Raising a 2-RDM bound without knowing the answer: 8 electrons in 8 orbitals of propargyl alcohol with its C2–C3 bond stretched to 2.05 Å

Propargyl alcohol (C₃H₄O, SMILES C#CCO, with its heavy atoms numbered from the left), with its C2–C3 bond stretched from 1.45 to 2.05 Å. Bond lengths in Å: C1–C2 1.20; C3–H6 1.10. We keep 8 electrons in 8 localized RHF/cc-pVDZ orbitals, and freeze the other 22. Filled in the mean field: 1 = σ(C3–H6), 2 = σ(C2–C3), 3 = π(C1–C2), 4 = π′(C1–C2). Empty: 5 = σ*(C2–C3), 6 = π*(C1–C2), 7 = π*′(C1–C2), 8 = σ*(C3–H6).

H = Σ h_pq E_pq + ½ Σ (pq|rs)(E_pq E_rs − δ_qr E_ps), where E_pq = a_p†a_q + b_p†b_q, and a and b annihilate up and down electrons. Our bounds are for this finite model, defined by these rounded integrals, with h_pq = h_qp, (pq|rs) = (qp|rs) = (rs|pq) and all others zero. Repulsion integrals under 8 were replaced by their mean field. All energies are in millihartree.
h11 = −2833, h22 = −3104, h33 = −2742, h44 = −2742, h55 = −2618, h66 = −2471, h77 = −2476, h88 = −1918, h12 = −87, h13 = 3, h14 = −11, h15 = 105, h17 = −18, h18 = −198, h23 = 4, h24 = −15, h25 = −205, h27 = 19, h28 = −6, h36 = 260, h47 = 262, h56 = 11, h57 = 1, h58 = 114, h78 = 28
(11|11) = 715, (11|22) = 336, (11|33) = 179, (11|44) = 179, (11|55) = 426, (11|66) = 187, (11|77) = 189, (11|88) = 639, (22|22) = 560, (22|33) = 342, (22|44) = 341, (22|55) = 509, (22|66) = 378, (22|77) = 380, (22|88) = 329, (33|33) = 477, (33|44) = 438, (33|55) = 293, (33|66) = 483, (33|77) = 448, (33|88) = 176, (44|44) = 478, (44|55) = 292, (44|66) = 449, (44|77) = 484, (44|88) = 176, (55|55) = 558, (55|66) = 321, (55|77) = 322, (55|88) = 418, (66|66) = 519, (66|77) = 478, (66|88) = 184, (77|77) = 519, (77|88) = 186, (88|88) = 626
(12|12) = 13, (15|15) = 27, (18|18) = 154, (23|23) = 18, (24|24) = 18, (25|25) = 146, (26|26) = 33, (27|27) = 33, (28|28) = 12, (34|34) = 20, (35|35) = 9, (36|36) = 133, (37|37) = 14, (45|45) = 9, (46|46) = 14, (47|47) = 133, (56|56) = 18, (57|57) = 18, (58|58) = 24, (67|67) = 20
(11|17) = 18, (11|18) = 14, (11|24) = 8, (11|25) = −103, (11|27) = −10, (11|28) = 30, (11|36) = −35, (11|47) = −36, (22|12) = 24, (22|15) = −28, (22|18) = 61, (22|25) = 53, (22|36) = −106, (22|47) = −106, (22|58) = −18, (33|15) = −12, (33|18) = 16, (33|25) = 91, (33|28) = −10, (33|58) = −12, (44|15) = −12, (44|18) = 15, (44|25) = 91, (44|28) = −10, (44|58) = −12, (55|12) = 18, (55|15) = −19, (55|18) = 101, (55|25) = −37, (55|36) = −85, (55|47) = −85, (66|12) = 8, (66|15) = −14, (66|18) = 18, (66|25) = 108, (66|28) = −11, (66|58) = −14, (77|12) = 8, (77|15) = −14, (77|18) = 18, (77|25) = 108, (77|28) = −11, (77|58) = −13, (88|12) = −8, (88|17) = 15, (88|25) = −102, (88|28) = 26, (88|36) = −34, (88|47) = −35
(12|15) = −17, (12|18) = 16, (12|58) = −13, (15|18) = −8, (15|28) = −10, (15|58) = 21, (18|25) = −40, (18|28) = −10, (23|26) = −23, (23|35) = 12, (23|56) = −16, (24|27) = −22, (24|45) = 12, (24|57) = −16, (25|28) = −11, (25|36) = −40, (25|47) = −40, (25|58) = −10, (26|35) = −15, (26|56) = 24, (27|45) = −15, (27|57) = 24, (28|58) = −13, (34|67) = 18, (35|56) = −12, (36|47) = 106, (37|46) = 14, (45|57) = −12

We want a good lower bound on the energy E of the lowest singlet, and will compare with a trial state only at the end. The variational 2-RDM (two-electron reduced density matrix) lower bound, or bootstrap, is a semidefinite program. Its unknowns are the one- and two-body moments (expectation values), and it minimizes ⟨H⟩ under conditions that the true state meets. The moments that it finds, the minimizer, need not be those of any state. They can be taken real, and averaged over spin rotations. We start with the sum rules ⟨N⟩ = 8, ⟨E_pq N⟩ = 8⟨E_pq⟩ and ⟨S²⟩ = 0, and with ⟨O†O⟩ ≥ 0 for every O that removes two electrons (the P condition), adds two (Q) or moves one (G). At each step we try further conditions, going on to larger ones, up to a limit, if none gains much. We shortlist them by their results, and from that list keep the cheapest that gains at least nine tenths as much as the best.

For orbital 1, say, α1 = a1†a1, β1 = b1†b1, α1′ = 1 − α1, n1 = E11, m1 = 2 − n1, S1 is its spin, and z1, s1 and d1 project on zero, single and double occupation. Numbers are computed in floating point unless they are called proved. Proved bounds are rounded outwards. Unproved energies and gains can be off by 1 in their last digit, as we round them so that they add up. Working uses the printed numbers, an expectation value given without working uses the unrounded moments, and a 0 may be a small number rounded.

Step 1. P, Q and G give −13614.556. We show a few of the moments, rounded, in units of 10⁻⁴.
moment | meaning | minimizer
n5 | electrons in σ*(C2–C3) | 715
m3 | holes in π(C1–C2) | 713
m4 | holes in π′(C1–C2) | 709
m2n5 | holes in σ(C2–C3) times electrons in σ*(C2–C3) | 1335
m3n6 | holes in π(C1–C2) times electrons in π*(C1–C2) | 1141
m4n7 | holes in π′(C1–C2) times electrons in π*′(C1–C2) | 1138
S3·S6 | spin correlation of π(C1–C2) and π*(C1–C2) | −156
S4·S7 | spin correlation of π′(C1–C2) and π*′(C1–C2) | −155
S3·S4 | spin correlation of π(C1–C2) and π′(C1–C2) | −111
E52² | a pair from σ(C2–C3) to σ*(C2–C3) | −3261
E63E74 | electrons from π(C1–C2) to π*(C1–C2) and from π′(C1–C2) to π*′(C1–C2) | −3134
E63² | a pair from π(C1–C2) to π*(C1–C2) | −2744

Erdahl's T1 condition is ⟨O†O + OO†⟩ ≥ 0 for any sum O of products of three annihilators. The three-body terms cancel. T2 is like T1, but for products of a creator followed by two annihilators. The negative eigenvalues of the whole T1 matrix, over spin orbitals, add up to −3586 in those units, with most weight on products of the orbitals 257 (7%), 256 (7%), 158 (7%) and 346 (5%). Those of T2 add up to −16484, led by 2†25 (3%), 4†25 (3%), 3†25 (2%) and 5†25 (2%).

To find the numbered tests, we scan thousands of simple inequalities at the minimizer, and pick a few that it breaks, favouring short ones with a large estimated gain.

(1) An odd number of electrons in σ(C3–H6), σ*(C2–C3) and σ*(C3–H6) leaves a net spin. With Y = m1 − n5 − n8 + 1 and T = S1 + S5 + S8, Y + 2Tz is odd, so its square is at least 1, and averaging over rotations gives 3Y² + 4T² ≥ 3.
⟨Y²⟩ = ⟨1 + 3 m1 − n5 − n8 + 2 z1 + 2 d5 + 2 d8 − 2 m1n5 − 2 m1n8 + 2 n5n8⟩ = 10000 + 3(217) − 715 − 213 + 2(102) + 2(307) + 2(92) − 2(181) − 2(401) + 2(77) = 9715
⟨T²⟩ = ⟨¾ s1 + ¾ s5 + ¾ s8 + 2 S1·S5 + 2 S1·S8 + 2 S5·S8⟩ = ¾(13) + ¾(101) + ¾(29) + 2(14) + 2(−11) + 2(−31) ≈ 51
⟨3Y² + 4T² − 3⟩ = 3(9715) + 4(51) − 30000 = −651, which is impossible.

(2) The spin of σ*(C2–C3) can couple to σ(C3–H6) only while that holds one electron, and S1·S5 is −¾ in a singlet and ¼ in a triplet. So S1·S5 ≤ ¼ s1.
⟨¼ s1 − S1·S5⟩ = ¼(13) − 14 = −10.75, which is impossible.

T2′ extends T2 by letting each of its two squares add its own single annihilators, on any of the same orbitals, to O. Braces limit O to some orbitals. Three sets in braces give the orbitals for each of O's three factors. We can ask that a few orbitals have a positive reduced density matrix, with only the electron numbers and spins that the other orbitals can complete. Its higher moments are new unknowns, shared with any other condition on those orbitals.
A condition's cost is its number of Lagrange multipliers: one for an equation or inequality, and r(r + 1)/2 for each spin block with r rows, which makes 6304 for P, Q and G. Its least eigenvalue is that of its matrix at the current minimizer, in the moments' units, with a row for each distinct product of operators. Its gain is the rise in the bound when we add it and solve again. A density matrix has a row for each allowed state. Higher moments are chosen to make the least eigenvalue as large as possible, even where kept conditions share them.
To search for good orbitals for a type of condition, we estimate the gains of many choices, solve with up to three of the most promising, and list the best. Other candidates may just take the orbitals of a numbered test. In all we solve with 10 conditions, and list 6.
condition | cost | least eigenvalue | gain
(1) alone | 1 | – | 0.482
(2) for every choice of orbitals | 56 | – | 0.152
density matrix of {1,5,8} | 105 | −2.3 | 1.255
T1 on {1,2,5,8} | 220 | −37 | 1.810
T1 on {3,4}{2,3,4}{5,6,7} | 345 | −65 | 3.547
T2′ on {2,4,7}†{2,5}{5,7} | 480 | −65 | 0.938
We keep T1 on {3,4}{2,3,4}{5,6,7}, and the bound rises to −13611.009.

Step 2. From here on we mostly pick moments that have changed a lot, or that a test below depends on.
moment | meaning | last minimizer | minimizer
m1 | holes in σ(C3–H6) | 217 | 214
z2 | σ(C2–C3) empty | 333 | 291
n6n7 | electrons in π*(C1–C2) times electrons in π*′(C1–C2) | 431 | 295
S2·S4 | spin correlation of σ(C2–C3) and π′(C1–C2) | −22 | −45
E74E36 | electrons from π′(C1–C2) to π*′(C1–C2) and from π*(C1–C2) to π(C1–C2) | 871 | 819

The negative eigenvalues of T1 add up to −2420, led by 256 (8%), 257 (7%), 158 (6%) and 138 (5%). Those of T2 add up to −11373, led by 4†25 (3%), 5†25 (3%), 3†25 (3%) and 2†25 (3%).

(3) This tests the amplitude for moving a pair from σ(C2–C3) to π*′(C1–C2) with the T1 operators u = a2b2a5, v = a5a6b6 and w = a5a7b7, writing (u,v) for ⟨u†v + vu†⟩.
(u,u) = ⟨α2β2α5 + α2′β2′α5′⟩ = ⟨½ n5 + z2 − ½ m2n5⟩ = ½(647) + 291 − ½(1220) = 4.5
(v,v) = ⟨α5α6β6 + α5′α6′β6′⟩ = ⟨1 − ½ n5 − n6 + d6 + ½ n5n6⟩ = 10000 − ½(647) − 702 + 211 + ½(192) = 9281.5
(w,w) = ⟨α5α7β7 + α5′α7′β7′⟩ = ⟨1 − ½ n5 − n7 + d7 + ½ n5n7⟩ = 10000 − ½(647) − 699 + 212 + ½(212) = 9295.5
(u,v) = ⟨a6†b6†b2a2⟩ = ⟨½ E62²⟩ = ½(−875) = −437.5
(u,w) = ⟨a7†b7†b2a2⟩ = ⟨½ E72²⟩ = ½(−890) = −445
(v,w) = ⟨a7†b7†b6a6⟩ = ⟨½ E76²⟩ = ½(115) = 57.5
For O = 20u + v + w, (O,O) = 400(4.5) + 9281.5 + 9295.5 + 40(−437.5) + 40(−445) + 2(57.5) = −14808, which is impossible.

(4) An odd number of electrons in σ(C3–H6), σ*(C2–C3) and σ*(C3–H6) leaves a net spin. With Y = m1 − n5 − n8 + 1 and T = S1 − S5 − S8, Y + 2Tz is odd, so 3Y² + 4T² ≥ 3.
⟨Y²⟩ = ⟨1 + 3 m1 − n5 − n8 + 2 z1 + 2 d5 + 2 d8 − 2 m1n5 − 2 m1n8 + 2 n5n8⟩ = 10000 + 3(214) − 647 − 212 + 2(101) + 2(289) + 2(94) − 2(158) − 2(400) + 2(111) = 9857
⟨T²⟩ = ⟨¾ s1 + ¾ s5 + ¾ s8 − 2 S1·S5 − 2 S1·S8 + 2 S5·S8⟩ = ¾(11) + ¾(70) + ¾(25) − 2(12) − 2(−9) + 2(−19) = 35.5
⟨3Y² + 4T² − 3⟩ = 3(9857) + 4(35.5) − 30000 = −287, which is impossible.

(5) W = S1·S2 − 2 S1·S5 vanishes unless σ(C3–H6) has an unpaired electron. If only orbital 2 has one too, W ≥ −¾, and if only 5 has, W ≥ −½. If both have, W is −¼ in the quartet and ¼ ± ½√7 in the doublets. So, rounding down, W ≥ −(9/8) s1.
⟨(9/8) s1 + S1·S2 − 2 S1·S5⟩ = (9/8)(11) + (−10) − 2(12) ≈ −21.6, which is impossible.

We solve with 20 conditions, and list 12. From a long list like this one we also drop some at random, but never the best of all.
condition | cost | least eigenvalue | gain
(4) alone | 1 | – | 0.071
(5) alone | 1 | – | 0.081
(3) alone | 1 | – | 0.500
density matrix of {1,5,8} | 105 | −1.5 | 0.701
T1 on {1,2,5,8} | 220 | −27 | 1.265
(5) for every choice of orbitals | 336 | – | 0.117
density matrices of {1,2,8}, {1,5,8}, {2,4,5} and {2,5,8} | 420 | −2.9 | 1.395
T2′ on {2,4,5,7}†{2,5}{2,5,7} | 898 | −43 | 0.476
density matrix of {1,2,5,8} | 945 | −0.82 | 1.595
density matrix of {2,5,6,7} | 945 | −0.79 | 1.029
T1 on {1,5}{2,3,4,8}{2,3,4,5,8} | 1126 | −36 | 1.310
T1 on {1,2,5,6,7,8} | 2695 | −56 | 3.139
We keep T1 on {1,2,5,6,7,8}, and the bound rises to −13607.870.

Step 3.
moment | meaning | last minimizer | minimizer
S4·S8 | spin correlation of π′(C1–C2) and σ*(C3–H6) | −15 | 6
S6·S7 | spin correlation of π*(C1–C2) and π*′(C1–C2) | −112 | −91
S7·S8 | spin correlation of π*′(C1–C2) and σ*(C3–H6) | 12 | −3
E63² | a pair from π(C1–C2) to π*(C1–C2) | −2668 | −2701
E74² | a pair from π′(C1–C2) to π*′(C1–C2) | −2661 | −2694

The negative eigenvalues of T1 add up to −1601, led by 138 (6%), 257 (6%), 256 (5%) and 148 (5%). Those of T2 add up to −7357, led by 2†25 (2%), 4†25 (2%), 3†25 (2%) and 5†25 (2%).

Doublet or quartet limits O to that spin.
We solve with 14 conditions, and list 10.
condition | cost | least eigenvalue | gain
density matrices of {1,4,7}, {1,4,8}, {1,6,8} and {1,7,8} | 420 | −2.7 | 0.077
density matrix of {2,3,5,6} | 945 | −0.94 | 0.258
density matrix of {1,2,5,8} | 945 | −0.23 | 0.306
density matrices of {2,3,5,6} and {2,4,5,7} | 1890 | −0.94 | 0.789
T1 on {2,3,4,5,6,7} | 2695 | −34 | 0.941
T2′ on {2,3,5,6} | 2928 | −51 | 0.149
quartet T2 on {1,2,3,4,5,7}†{2,4,5,6,7}{3,4,5,6,7} | 4095 | −32 | 0.721
T1 on {1,2,3,4,5,6,7} | 6958 | −42 | 1.108
all of T1 | 15792 | −50 | 1.479
T2 on {2,3,4,5,6,7}†{2,5,6,7}{2,3,4,5,6,7} | 22098 | −58 | 2.026
We keep T2 on {2,3,4,5,6,7}†{2,5,6,7}{2,3,4,5,6,7}, and the bound rises to −13605.844.

Step 4.
moment | meaning | last minimizer | minimizer
m3n5 | holes in π(C1–C2) times electrons in σ*(C2–C3) | 160 | 91
m4n5 | holes in π′(C1–C2) times electrons in σ*(C2–C3) | 169 | 102
n5n7 | electrons in σ*(C2–C3) times electrons in π*′(C1–C2) | 171 | 107
E23E65 | electrons from π(C1–C2) to σ(C2–C3) and from σ*(C2–C3) to π*(C1–C2) | 505 | 478
E74E36 | electrons from π′(C1–C2) to π*′(C1–C2) and from π*(C1–C2) to π(C1–C2) | 816 | 750

The negative eigenvalues of T1 add up to −1010, led by 138 (7%), 148 (7%), 158 (5%) and 168 (5%).

We solve with 7 conditions, and list 5.
condition | cost | least eigenvalue | gain
density matrices of all pairs | 420 | −0.36 | 0.000
density matrix of {1,2,7,8} | 945 | −0.65 | 0.220
density matrices of {1,2,4,7} and {1,2,7,8} | 1890 | −0.85 | 0.294
T1 on {1,2,4,8}{1,5,6,8}{2,3,4,6,7,8} | 7984 | −28 | 0.220
all of T1 | 15792 | −43 | 0.495
We keep all of T1, and the bound rises to −13605.349.

We stop here, as the conditions' gains have become small next to their total so far.

How much is still missing? The bound has risen by 9.207, while the sum of T2's negative eigenvalues, in units of 10⁻⁴, has gone from −16484 to −843. But that sum can't see what T2 itself misses, so a small one doesn't mean a small gap. To know, we need an upper bound.
A configuration lists the number of electrons in each orbital. The upper bound comes from a trial state, here the lowest singlet eigenvector, at −13603.007. Its main configurations, with their weights rounded down, are 22220000 90.2%, 20222000 2.1%, 22110110 1.9%, 22020200 1.5%, 22200020 1.5%, 02220002 0.72%. So the gap was 11.549 and is now 2.342, with 80% of it closed.

These four additions cost 40930. Leaving out each addition in turn would lose 0.000, 0.000, 1.042 and 0.495. So T1 on {1,2,5,6,7,8}, for one, could now be dropped. For comparison, P, Q and G would leave 3.384 with all of T1 at a cost of 15792, or 0.752 with all of T2′ at a cost of 164856.

For the conditions that we kept, the Lagrange multipliers write H as a constant plus terms with nonnegative expectation values (a sum-of-squares certificate, too long to print). Rounding them and the trial state, checking in exact arithmetic and rounding the result outwards proves −13605.350 ≤ E ≤ −13603.007.
Evaluating the certificate in the trial state shows where the remaining gap is, rounded so as to add up: 0.048 in P, 0.262 in Q, 1.007 in G, 0.506 in T2 on {2,3,4,5,6,7}†{2,5,6,7}{2,3,4,5,6,7} and 0.519 in all of T1. The other conditions have under 0.001 each.